He⁺ in a hard sphere with a field gradient

In atomic units and without spin, H = ½p² − 2/r + 0.3(2z² − x² − y²) in the continuum ball r < 3, with ψ = 0 at its wall. Enclose E, the lowest level with L_z = 1 and even parity in z. Levels are counted within that sector.

Bounds are rounded outwards (lower ones and floors down, upper ones up). Gaps come from the printed numbers.

Split off U = 0.3(2z² − x² − y²), which is at least −2.7 in the ball. The rest separates, and local energies bound its first levels:
level | orbital | at least | with U = −2.7
1 | 2p | −0.223 | −2.923
2 | 4f | 1.686 | −1.014
3 | 3p | 1.686 | −1.014
4 | 6h | 3.931 | 1.231

Try f = r(3 − r)Y(1, 1), where Y(ℓ, m) are normalized spherical harmonics with Condon–Shortley signs.
  (2z² − x² − y²)Y(1, 1) = r²[−(2/5)Y(1, 1) + (6√14/35)Y(3, 1)], and ⟨r²⟩ = 15/4.
With ⟨½p²⟩ = 7/6 and ⟨1/r⟩ = 7/12, E ≤ 7/6 − 7/6 − 0.45 ≤ −0.450, and the variance is 1.073. Temple's bound E ≥ ⟨H⟩ − variance/(ρ − ⟨H⟩) needs a floor ρ under level 2 but above ⟨H⟩, and −1.014 is too low.

To raise it, replace U by sU − 2.7(1 − s), so that every level rises with s. A floor ρ for one level then stays valid at larger s. There, each negative root of (H − ρ)v = μ(H − ρ)²v in a basis gives a floor ρ + 1/μ for one of the levels below (Lehmann). With 56 polynomials, and each s chosen beforehand from their Ritz values:
s | floor used | new floors, from level 1 | seconds, given the matrices
0.65 | 1.231 for level 4 | −1.452, 0.299, 1.131 | 0.003
1 | 1.131 for level 3 | −0.724, 1.008 | 0.003
With ρ = 1.008 as the floor for level 2, the single function f gives E ≥ −0.4500 − 1.073/1.458 ≥ −1.19. Four orthogonal functions, each normalized, do better:
function | row of H | row of H² | coefficient
r(3 − r)Y(1, 1) | −0.4500, 0.4794, 0.7976, 0 | 1.2750, 2.2002, 2.1935, 1.7988 | 50
r(3 − r)(r − 15/8)Y(1, 1) | 0.4794, 1.7062, 0.6178, 0.5936 | 2.2002, 10.5113, 4.5480, 7.6097 | −9
r³(3 − r)Y(3, 1) | 0.7976, 0.6178, 2.7620, 1.6309 | 2.1935, 4.5480, 15.7271, 29.5483 | −9
r³(3 − r)(r − 9/4)Y(3, 1) | 0, 0.5936, 1.6309, 6.9196 | 1.7988, 7.6097, 29.5483, 105.0251 | 2
That mixture has ⟨H⟩ ≈ −1864.6958/2666 ≈ −0.6994, ⟨H²⟩ ≈ 1537.4288/2666 ≈ 0.5767 and variance 0.0875, so −0.751 ≤ E ≤ −0.699.

Lehmann's lower bound is Temple's for the best mixture. Here it and Ritz's upper bound use polynomials in r, x, y and z that vanish at the wall, and Δ ≈ 1.73 is the distance to level 2.
degree | functions | Lehmann from 1.008 | Ritz | gap/Δ | seconds, given the matrices
2 | 1 | −1.19 | −0.44 | 0.43 | 0.004
3 | 2 | −0.86 | −0.55 | 0.18 | 0.004
4 | 4 | −0.755 | −0.686 | 0.040 | 0.004
5 | 6 | −0.731 | −0.712 | 0.011 | 0.004
6 | 9 | −0.7242 | −0.7206 | 0.0021 | 0.004
8 | 16 | −0.72333 | −0.72317 | 9.2e-5 | 0.004
10 | 25 | −0.723290 | −0.723275 | 8.7e-6 | 0.004
12 | 36 | −0.72327755 | −0.72327715 | 2.3e-7 | 0.005
The first floor, −1.014, is below E itself.

The best function has ⟨2z² − x² − y²⟩ ≈ −2.27 (f has −1.50), and its largest weights are 0.9384 on Y(1, 1), 0.0593 on Y(3, 1), 0.0022 on Y(5, 1), 4.6e-5 on Y(7, 1) and 5.7e-7 on Y(9, 1) (uncertified).

Scaling the applied field:
factor | steps in s | level 2's floor before | after | lower | upper
0.1 | 1 | 1.416 | 1.619 | −0.25583 | −0.25582
0.3 | 1 | 0.876 | 1.484 | −0.33445 | −0.33444
0.7 | 2 | −0.204 | 1.210 | −0.53518 | −0.53517
1 | 2 | −1.014 | 1.008 | −0.72328 | −0.72327
1.3 | 3 | −1.824 | 0.812 | −0.94353 | −0.94352